A one-dimensional atom ABC with contact forces

The real line holds one particle A of mass 1 and charge −1, one particle B of mass 9 and charge −1 and a fixed centre C of charge 2. H = Σpᵢ²/2mᵢ + Σgᵢⱼδ(xᵢ − xⱼ) over three pairs (ħ = 1), with the charges' products g(AB) = 1, g(AC) = −2 and g(BC) = −2. Is ABC stable, and where is the bottom E of its spectrum?

Decimal bounds, including those on the margin of stability, are rounded outwards (lower ones down, upper ones up). Percentages come from the printed bounds.

A pair of reduced mass μ has the cusp exp(−κ|x|), with κ = −μg: κ(AB) = −1 × 9/10 = −9/10, κ(AC) = 2 × 1 = 2 and κ(BC) = 2 × 9 = 18. So AC is bound at −½ × 2 × 2 = −2 and BC is bound at −½ × 18 × 2 = −18.

Share each particle's kinetic energy equally among its attractive pairs (one for A, one for B), which then have reduced masses μ(AC) = 1 and μ(BC) = 9. Dropping the AB repulsion leaves E ≥ −Σμg²/2 = −20.

Barta: E is at least the least Hψ/ψ of any positive ψ. The product ψ of the three cusps cancels every δ, and decays in each gap at the rate a = Σκ of the pairs spanning it. With vᵢ = −∂ᵢ ln ψ/mᵢ, the three orderings up to reflection have
ordering | a | v | Hψ/ψ = −Σ½mv² | probability
ABC | 11/10, 20 | −11/10, −21/10, 0 | −121/200 − 3969/200 = −409/20 | 171/382
ACB | 11/10, 171/10 | −11/10, 0, 19/10 | −121/200 − 3249/200 = −337/20 | 100/191
BAC | 171/10, 20 | −19/10, −29/10, 0 | −3249/200 − 841/200 = −409/20 | 11/382
The least value, in ABC and BAC, proves E ≥ −409/20 = −20.4500. The probabilities go as 1/Πa, and averaging gives E ≤ −70919/3820 ≤ −18.5651.

The v need not be a gradient. Squaring ∂ᵢ + mᵢvᵢ proves E ≥ −max Σ½mv² whenever the separation speeds of two neighbours, before and after their exchange, add up to at least −2g: −2 for AB, 4 for AC and 4 for BC. The centre C keeps v = 0. The optimum rounds to this, with v reversed and negated in mirror images.
ordering | v | Σ½mv²
ABC | −1.04, −2, 0 | 18.5408
ACB | −1.16, 0, 2 | 18.6728
BAC | −1.8, −2.84, 0 | 18.6128
In ACB, for instance, AC has 1.16 + 2.84 = 4 with CAB and CB has 2 + 2 = 4 with ABC. Hence E ≥ −18.6728.

For an upper bound, let the rate in a gap depend freely on the two groups that it separates: a = 1.1 for A–BC, 17.5 for B–AC and 19.6 for C–AB.
ordering | probability | v | Σ½mv² | contacts Σga
ABC | 0.4581 | −1.1, −37/18, 0 | 19.62 | 1.1 − 39.2 = −38.1
ACB | 0.5131 | −1.1, 0, 35/18 | 17.62 | −2.2 − 35 = −37.2
BAC | 0.0288 | −35/18, −2.1, 0 | 19.22 | 17.5 − 39.2 = −21.7
The unrounded entries give E ≤ −18.5847, and sums of 3, 8 and 24 such functions give −18.5926, −18.5992 and −18.6000 (0.37 s).

Against E ≤ −18.6000, relative gaps are 7.5% for shared kinetic energy, 9.9% for Barta and 0.048% for the unrounded v, whose bound is −18.6089 (5 ms). Dropping the AB repulsion lowers that to −20.000. Uncertified, the optimum's multipliers (and the trial state) give probability 0.499 (0.504) to ACB, 0.470 (0.467) to ABC and 0.031 (0.029) to BAC, while ⟨δ⟩ is 0.98 (1.00) for AB, 1.16 (1.15) for AC and 17.94 (17.95) for BC.

Thresholds are −18 for A + BC, −2 for B + AC and 0 for C + AB. So ABC is stable, by at least 0.6000 and at most 0.6089, against A + BC.